Boundary terms in a cluster bound for the t–J model on the triangular tube at n = 5/6

Spin-½ electrons move on an infinite one-dimensional lattice with sites A, B and C in each cell, and the operators c are projected so that no site is doubly occupied. Each cell's bonds, with the far end's cell offset in brackets, are of two types:
  α (legs): A–A(1), B–B(1), C–C(1), with t = 1, J = 0.2
  β (rungs): A–B, A–C, B–C, with t = 2, J = 0.8
Each site has four bonds.

  H = Σ_bonds [−t T_ij + J(S_i·S_j − (1/4) n_i n_j)],

with T_ij = Σ_σ (c†_iσ c_jσ + h.c.), n_i = n_i↑ + n_i↓ and S_i the spin at i. There are n = 5/6 electrons per site, or 5/2 per cell, and e is the ground-state energy per site.

Take the cluster A0 B0 C0 A1 B1 C1 A2 B2, with sites numbered 1 to 8 in that order. Sites are named by position, so B1 is site B of cell 1. Which equalities between the means of equivalent operators raise its lower bound on e most, starting from equal weights?

Bounds are rounded outwards (lower ones down, upper ones up). Gaps and percentages come from the printed numbers.

Averaging a ground state over the lattice's symmetries keeps its energy and gives equivalent terms equal means. All sites are equivalent. So if a cluster operator h has the same total coefficient, for each type of term, as one cell of H − μ Σ n_i, then 3e − 2.5μ = ⟨h⟩, which is at least the lowest level λ of h over all sectors of particle number and Sᶻ. Each bound has its own best μ, and a cluster's means refer to a mixture of the lowest states of h with the right density. The cluster has the bonds α 14 25 36 47 58, β 12 13 23 45 46 56 78. Equal weights give
  h = −0.6(T_14 + T_25 + T_36 + T_47 + T_58) − (6/7)(T_12 + T_13 + T_23 + T_45 + T_46 + T_56 + T_78) + 0.12(S_1·S_4 + S_2·S_5 + S_3·S_6 + S_4·S_7 + S_5·S_8) − 0.03(n_1 n_4 + n_2 n_5 + n_3 n_6 + n_4 n_7 + n_5 n_8) + (12/35)(S_1·S_2 + S_1·S_3 + S_2·S_3 + S_4·S_5 + S_4·S_6 + S_5·S_6 + S_7·S_8) − (3/35)(n_1 n_2 + n_1 n_3 + n_2 n_3 + n_4 n_5 + n_4 n_6 + n_5 n_6 + n_7 n_8) − μ[0.375(n_1 + n_2 + n_3 + n_4 + n_5 + n_6 + n_7 + n_8)],
and e ≥ −1.2946 at μ ≈ 3.36. The largest sector has 560 states. Some of the means that should agree are (uncertified)
  T_14 0.232, T_36 0.099, T_47 0.127;
  S_1·S_4 0.015, S_3·S_6 −0.007, S_4·S_7 −0.023;
  n_1 n_4 0.580, n_3 n_6 0.648, n_4 n_7 0.740;
  T_12 0.422, T_13 0.391, T_45 0.472, T_46 0.419, T_78 0.014;
  S_1·S_2 −0.049, S_1·S_3 −0.345, S_4·S_5 −0.094, S_4·S_6 −0.323, S_7·S_8 −0.712;
  n_1 n_2 0.572, n_1 n_3 0.597, n_4 n_5 0.522, n_4 n_6 0.568, n_7 n_8 0.958;
  n_1 0.785, n_3 0.811, n_4 0.761, n_6 0.807, n_7 0.979.

Upper bounds come from trial states. Uncorrelated sites, filled at random, have energy −25/144. A Fermi sea with one fixed spin direction on each site in a doubled cell (a net spin of 0.10 per site, densities that differ by up to 0.25 on equivalent sites) gives e ≤ −0.7459. Matrix-product states of bond dimension 16, 40 and 100 give e ≤ −1.1682, −1.1731 and −1.1757. A gap is the distance from a lower bound to −1.1757, relative to the energy −25/144 + 1.1757 ≈ 1.0021 gained over the uncorrelated sites.

If operators F and G are equivalent in the lattice, a multiple of F − G may be added to h, and the best one forces ⟨F⟩ = ⟨G⟩. Below, operators are averaged over the permutations generated by (1 2)(4 5)(7 8). We write S_ij = ½ c†_i σ c_j + h.c. (σ being the Pauli matrices). For the five types of operator whose means disagree most, among simple ones on up to three orbitals, imposing just the most violated relation gives
  S_1·S_2 − S_7·S_8, with mean 0.663: e ≥ −1.2758;
  n_6 S_1·S_2 − n_6 S_7·S_8, with mean 0.523: e ≥ −1.2746;
  n_7 S_1·S_2 − n_1 S_7·S_8, with mean 0.511: e ≥ −1.2809;
  n_4 S_1·S_2 − n_4 S_7·S_8, with mean 0.480: e ≥ −1.2742;
  n_7 T_45 − n_4 T_78, with mean 0.459: e ≥ −1.2564.
Each step below makes such trials and keeps the best, reoptimizing all coefficients. An arrow is a translation, and ~ another symmetry.
step | F | G | their sites | ⟨F⟩, ⟨G⟩ before | both after | lower bound | its rise as a share of the starting gap
1 | n_7 T_45 | n_4 T_78 | A2 A1 B1 ~ A1 A2 B2 | 0.472, 0.013 | 0.175 | −1.2564 | 32%
2 | n_3 S_4·S_6 | n_4 S_7·S_8 | C0 A1 C1 ~ A1 A2 B2 | −0.072, −0.494 | −0.205 | −1.2402 | 14%
3 | n_6 T_13 | n_1 T_45 | C1 A0 C0 ~ A0 A1 B1 | 0.421, 0.209 | 0.298 | −1.2318 | 7.1%
4 | S_4·S_5 | S_7·S_8 | A1 B1 → A2 B2 | −0.106, −0.320 | −0.246 | −1.2288 | 2.5%
5 | S_4·S_8 | S_1·S_5 | A1 B2 → A0 B1 | 0.059, −0.017 | 0.016 | −1.2259 | 2.4%
6 | S_1·S_56 | S_6·S_78 | A0 B1 C1 ~ C1 A2 B2 | 0.005, −0.071 | 0.001 | −1.2239 | 1.7%
7 | n_1 T_37 | n_7 T_18 | A0 C0 A2 ~ A2 A0 B2 | −0.005, −0.079 | −0.043 | −1.2227 | 1.0%
8 | n_7 S_3·S_6 | n_3 S_4·S_7 | A2 C0 C1 ~ C0 A1 A2 | −0.012, −0.062 | −0.037 | −1.2221 | 0.5%
9 | n_7 T_58 | n_4 T_25 | A2 B1 B2 → A1 B0 B1 | 0.241, 0.182 | 0.211 | −1.2199 | 1.9%
10 | S_4·S_15 | S_4·S_67 | A1 A0 B1 ~ A1 C1 A2 | −0.041, −0.074 | −0.053 | −1.2179 | 1.7%
11 | n_1 S_2·S_3 | n_3 S_1·S_2 | A0 B0 C0 ~ C0 A0 B0 | −0.102, −0.171 | −0.125 | −1.2177 | 0.2%
12 | n_1 T_57 | n_7 T_16 | A0 B1 A2 ~ A2 A0 C1 | −0.063, −0.099 | −0.085 | −1.2166 | 0.9%

Steps 1, 2, 3, 5, 6, 7, 8, 9, 10, 11 and 12 bring in operators that h did not contain. Rounded to three decimals, the final certificate, at μ = 3.276, adds to h
  0.408(n_7 T_45 − n_4 T_78) + 0.07(n_3 S_4·S_6 − n_4 S_7·S_8) + 0.173(n_6 T_13 − n_1 T_45) + 0.181(S_4·S_5 − S_7·S_8) + 0.173(S_4·S_8 − S_1·S_5) + 0.18(S_1·S_56 − S_6·S_78) + 0.093(n_1 T_37 − n_7 T_18) + 0.186(n_7 S_3·S_6 − n_3 S_4·S_7) + 0.101(n_7 T_58 − n_4 T_25) + 0.434(S_4·S_15 − S_4·S_67) + 0.007(n_1 S_2·S_3 − n_3 S_1·S_2) + 0.19(n_1 T_57 − n_7 T_16).
With 0, 1, 2, … electrons the lowest levels are about 0.00, −3.63, −6.71, −8.85, −10.43, −11.59, −11.840, −11.839, −11.58. The proved minimum gives e ≥ [−11.8401 + 3.276 × 2.5]/3 = −1.2167. A separate certificate, not shown, has less rounded coefficients, and its own minimum over all particle numbers gives −1.2166.

Optimizing the weights of H's terms imposes 22 relations and gives −1.2195. Whole families add to that:
family | more relations | lower bound | share of that gap closed
+ S_k·S_ij | 67 | −1.2032 | 37%
+ n_k S_i·S_j | 67 | −1.2087 | 25%
+ n_k T_ij | 67 | −1.2134 | 14%
+ S_i·S_j | 5 | −1.2172 | 5.3%
+ n_i n_j | 5 | −1.2185 | 2.3%
+ n_k n_i n_j | 22 | −1.2185 | 2.3%
+ T_ij | 5 | −1.2191 | 0.9%
+ the families on up to two orbitals together | 15 | −1.2154 | 9.4%
The single families' largest mismatches at the optimized weights are S_3·S_45 0.003 against S_6·S_78 −0.069; n_6 S_4·S_8 0.034 against n_4 S_6·S_8 −0.028; n_1 T_37 −0.022 against n_7 T_18 −0.058; S_4·S_8 0.035 against S_6·S_7 −0.032; n_4 n_8 0.681 against n_1 n_6 0.675; n_4 n_6 n_8 0.528 against n_1 n_2 n_6 0.517; T_37 −0.025 against T_18 −0.059.

The gap 0.0397 of the bound −1.2154 splits among the terms of H by the difference of their uncertified means:
term | coefficient per site | mean in the bound | in the best trial state | part of the gap
T_ij on α bonds | −1 | 0.2065 | 0.1575 | 0.049
T_ij on β bonds | −2 | 0.3192 | 0.3229 | −0.007
S_i·S_j on β bonds | 0.8 | −0.2442 | −0.2460 | −0.001
Three smaller terms, not listed, make up −0.001.

Result: −1.2032 ≤ e ≤ −1.1757, a gap of 2.7%. The lower bound comes from adding the family S_k·S_ij, by a separate certificate that is not shown. The best mean-field energy found, −0.7459, is too high by 0.4298 to 0.4573.